Zero-range trimers of two identical ¹⁶⁸Er bosons and one ⁸⁷Rb atom

Two identical ¹⁶⁸Er bosons and one ⁸⁷Rb atom are at rest in the continuum, with orbital angular momentum L = 0. Units are such that ħ²/2m = 29/56 and 1. The ¹⁶⁸Er–⁸⁷Rb pairs alone have zero-range s-wave forces, which act only while the third particle's wave number q is below Λ = 1. The scattering length is a = −20, −200, −3000, ∞, 1000, 200 or 20. Enclose the trimers' energies E = −B.

Bounds and ranges are rounded outwards (lower ends down, upper ends up), with λ rounded up. Percentage excesses and successive ratios come from the printed bounds.

Counting levels. Below the dimer threshold, the number of levels under −B equals the number of eigenvalues above 1 of the Skorniakov–Ter-Martirosian kernel K(q, q′) on 0 < q < Λ (Birman–Schwinger). With k = ħ²/2m, a pair ij and its spectator l have kinetic energy κp² + νq², where κ = kᵢ + kⱼ and ν = kₗ + kᵢkⱼ/κ, and d(q) is the pair's inverse scattering amplitude. Passing a particle k from a pair κ to a pair κ′ contributes w/(π sin φ) times the Legendre function Q₀(z) = artanh(1/z), where sin φ = k/√(κκ′) and w counts the exchanges:
¹⁶⁸Er–⁸⁷Rb has κ = 85/56 and ν ≈ 0.8590, so d(q) = √(0.5660q² + (56/85)B) − 1/a;
w = 1 and sin φ ≈ 0.6588 give K ≈ 0.4831 Q₀[((85/56)q² + (85/56)q′² + B)/(2qq′)]/√(d(q) d(q′)).
These decimals are rounded, and everything is calculated from the unrounded κ, ν and sin φ.

Scale invariance. At B = 1/a = 0 and without the cut-off, K multiplies q^(is − 1/2) by 2w sinh(φs)/[s sin 2φ cosh(πs/2)]. At s = 0 and φ ≈ 0.71925 this becomes 2wφ/sin 2φ, which is at most λ = 1.452. It falls to 1 at s₀ ∈ [0.61183, 0.61184], so when every a is infinite there is an Efimov tower, with energy ratios tending to exp(2π/s₀) ≈ 2.88×10⁴. Since Q₀ is positive and falls as B grows, Schur's test rules out levels below −B if d(q) ≥ λq√(ν/κ) for all q < Λ. Take a = ∞. The worst q is Λ, so B ≤ κ(λΛ√(ν/κ) + 1/a)² − νΛ² ≤ 0.953.

Sharper tests. A trace of K² or K⁴ below 1 also excludes levels. For two-sided bounds, K is interpolated at n Gauss points on each of about 9 panels (more at shallower depths). Analyticity bounds the error in the Hilbert–Schmidt norm by a δ ∝ 3⁻ⁿ, and no eigenvalue moves by more. For the lowest level:
test | B ≥ | B ≤ | its excess over the best lower bound | time
Schur's test | – | 0.953 | 1.3×10⁵% | <0.01 s
tr K² < 1 | – | 0.00223 | 193% | 0.04 s
tr K⁴ < 1 | – | 0.000878 | 15% | 0.05 s
n = 7, δ ≈ 0.16 | – | 0.00940 | 1136% | 0.07 s
n = 10, δ ≈ 0.0061 | 0.00067 | 0.00086 | 13% | 0.08 s
n = 14, δ ≈ 7.5×10⁻⁵ | 0.0007596 | 0.0007619 | 0.15% | 0.1 s
n = 19, δ ≈ 3.1×10⁻⁷ | 0.000760741 | 0.000760758 | 0.0022% | 0.2 s
At that level K's largest eigenvalues in size are about 1.000, 0.447, 0.185, 0.078 and 0.034; all but the 1 are slack in the traces. As the depth below threshold shrinks, the three highest eigenvalues rise (uncertified; the trace runs over all, unrounded):
depth | first | second | third | tr K²
0.08 | 0.5054 | 0.0868 | 0.0163 | 0.2632
0.008 | 0.8036 | 0.2551 | 0.0794 | 0.7179
0.0008 | 0.9967 | 0.4429 | 0.1823 | 1.230
8×10⁻⁵ | 1.120 | 0.6127 | 0.3029 | 1.751
8×10⁻⁶ | 1.201 | 0.7548 | 0.4254 | 2.274
8×10⁻⁸ | 1.296 | 0.9623 | 0.6457 | 3.319
8×10⁻¹⁰ | 1.346 | 1.096 | 0.8194 | 4.364

The spectrum, with n = 19 (14 for the last column) and up to five levels. Depths are measured from the threshold.
a | threshold B | depths of the levels | any other is shallower than
−20 | 0 | none found | 9×10⁻¹²
−200 | 0 | [0.0002576, 0.0002577] | 9×10⁻¹²
−3000 | 0 | [0.0007224, 0.0007225] | 9×10⁻¹²
∞ | 0 | [0.00076074, 0.00076076]; [2.6367×10⁻⁸, 2.6370×10⁻⁸] | 9×10⁻¹²
1000 | 1.518×10⁻⁶ | [0.0008778, 0.0008779]; [1.036×10⁻⁶, 1.037×10⁻⁶] | 2×10⁻¹⁰
200 | 3.795×10⁻⁵ | [0.001368, 0.001369]; [3.285×10⁻⁶, 3.286×10⁻⁶] | 4×10⁻⁹
20 | 0.003795 | [0.008095, 0.008096] | 4×10⁻⁷
At a = ∞ successive ratios lie in [28848, 28853], against the limit of about 2.88×10⁴. At a = −200 and −3000 the trimer is Borromean, as no pair binds.